A particle in a polyiamond of 26 triangles

·· ·· ▲A ·· ·· ·· ▲B ▼C ▲D
▼E ▲F ▼G ▲H ▼I ▲J ▼K ▲L ··
▲M ▼N ▲O ▼P ▲Q ▼R ▲S ·· ··
▼T ▲U ▼V ▲W ·· ·· ·· ·· ··
▲X ▼Y ·· ▼Z ·· ·· ·· ·· ··

These equilateral triangles of side 1 are joined along their common edges. Bound the lowest eigenvalue λ₁ of the continuum −∇² with hard walls. Where is the particle?

Bounds are rounded outwards (lower ones down, upper ones up), and the tabulated levels μ are rounded down. Gaps come from the printed bounds.

The area is 13√3/2, so Faber–Krahn gives λ₁ ≥ 1.613. Along the three lattice directions, chord lengths ℓ are at most (4, 4, 4) in O; (4, 4, 3) in F, H, N and P; (4, 3, 3) in G and Q. Each chord costs at least π²/ℓ², |∇ψ|² is 2/3 of the three squared derivatives' sum, and no triangle, listed or not, has a smaller Σ1/ℓ² than the first, so λ₁ ≥ (2π²/3)(1/16 + 1/16 + 1/16) ≥ 1.233.

Crouzeix–Raviart functions are linear on each triangle and match only at edge midpoints. Their lowest level μ obeys μu = 16u − 4s, where s sums u over the other edges of an edge's two triangles. By Collatz–Wielandt, the largest s/u for any positive u on the 28 inner edges bounds μ from below:

edge | u | s | s/u ≤
AG | 39 | 64 + 69 = 133 | 3.411
BC | 5 | 14 + 2 = 16 | 3.200
BK | 14 | 5 + 28 + 13 = 46 | 3.286
CD | 2 | 5 | 2.500
EF | 40 | 64 + 71 = 135 | 3.375
FG | 64 | 39 + 40 + 71 + 69 = 219 | 3.422
FN | 71 | 40 + 64 + 53 + 85 = 242 | 3.409
GH | 69 | 39 + 64 + 54 + 79 = 236 | 3.421
HI | 54 | 69 + 79 + 34 = 182 | 3.371
HP | 79 | 69 + 54 + 88 + 59 = 270 | 3.418
IJ | 34 | 54 + 28 + 34 = 116 | 3.412
JK | 28 | 14 + 34 + 34 + 13 = 95 | 3.393
JR | 34 | 34 + 28 + 34 + 20 = 116 | 3.412
KL | 13 | 14 + 28 = 42 | 3.231
MN | 53 | 71 + 25 + 85 = 181 | 3.416
MT | 25 | 53 + 31 = 84 | 3.360
NO | 85 | 71 + 53 + 88 + 78 = 290 | 3.412
OP | 88 | 79 + 85 + 78 + 59 = 301 | 3.421
OV | 78 | 85 + 88 + 52 + 42 = 267 | 3.424
PQ | 59 | 79 + 88 + 34 = 201 | 3.407
QR | 34 | 34 + 59 + 20 = 113 | 3.324
RS | 20 | 34 + 34 = 68 | 3.400
TU | 31 | 25 + 52 + 27 = 104 | 3.355
UV | 52 | 78 + 31 + 27 + 42 = 178 | 3.424
UY | 27 | 31 + 52 + 8 = 91 | 3.371
VW | 42 | 78 + 52 + 13 = 143 | 3.405
WZ | 13 | 42 | 3.231
XY | 8 | 27 | 3.375

So μ ≥ 16 − 4×89/26 = 30/13, from OV and UV. Liu's bound 1/λ₁ ≤ 1/μ + (0.1893h)² allows for what such functions miss on triangles of side h. With h = 1 it gives λ₁ ≥ 2.131. From above, take a continuous piecewise linear ψ with these values on the lattice with h = 1/2, where dots lie on the wall:

             ·               ·   ·   ·
           ·   ·           ·   0   0   ·
 ·   ·   ·   5   ·   ·   ·   1   ·   ·   ·
   ·   5  11  13  10   7   3   1   ·
     ·  13  18  17  12   7   ·   ·   ·
   ·  10  17  16  11   7   3   ·
 ·   6  12  12   ·   ·   ·   ·   ·
   ·   6   8   4   ·
     ·   3   ·   1   ·
   ·   1   ·   ·   ·
 ·   ·   ·       ·

With Σψ² = 2750 and Σψψ′ = 6558 over neighbouring pairs, λ₁ ≤ 32(8250 − 6558)/(8250 + 6558) ≤ 3.657. On finer meshes, the same two methods give:

h | edges | μ | lower | upper | gap/upper | time
1/2 | 134 | 2.8535 | 2.782 | 3.649 | 24% | 10 ms
1/4 | 580 | 3.0479 | 3.027 | 3.330 | 9.1% | 20 ms
1/8 | 2408 | 3.123 | 3.117 | 3.230 | 3.5% | 50 ms
1/16 | 9808 | 3.1529 | 3.151 | 3.195 | 1.4% | 0.5 s (also bounding λ₂ to λ₅)

Given λ₂ ≥ 5.39 from the last mesh, Lehmann–Goerisch with 3441 quartic functions narrows this to 3.17277 ≤ λ₁ ≤ 3.17300.

From the largest down, the probabilities in the best trial state, and in brackets those of the Crouzeix–Raviart eigenvector at h = 1 (both uncertified), are O 16.8% (16.4%), P 14.9% (13.5%), N 13.4% (11.7%), H 12.6% (10.6%), F 7.7% (8.3%), G 7.6% (8.0%), V 6.1% (8.2%), U 3.2% (3.3%), Q 3.2% (3.4%), M 2.9% (2.7%), I 2.9% (3.0%), J 2.6% (2.1%) and the other 14 together 6.1% (8.8%).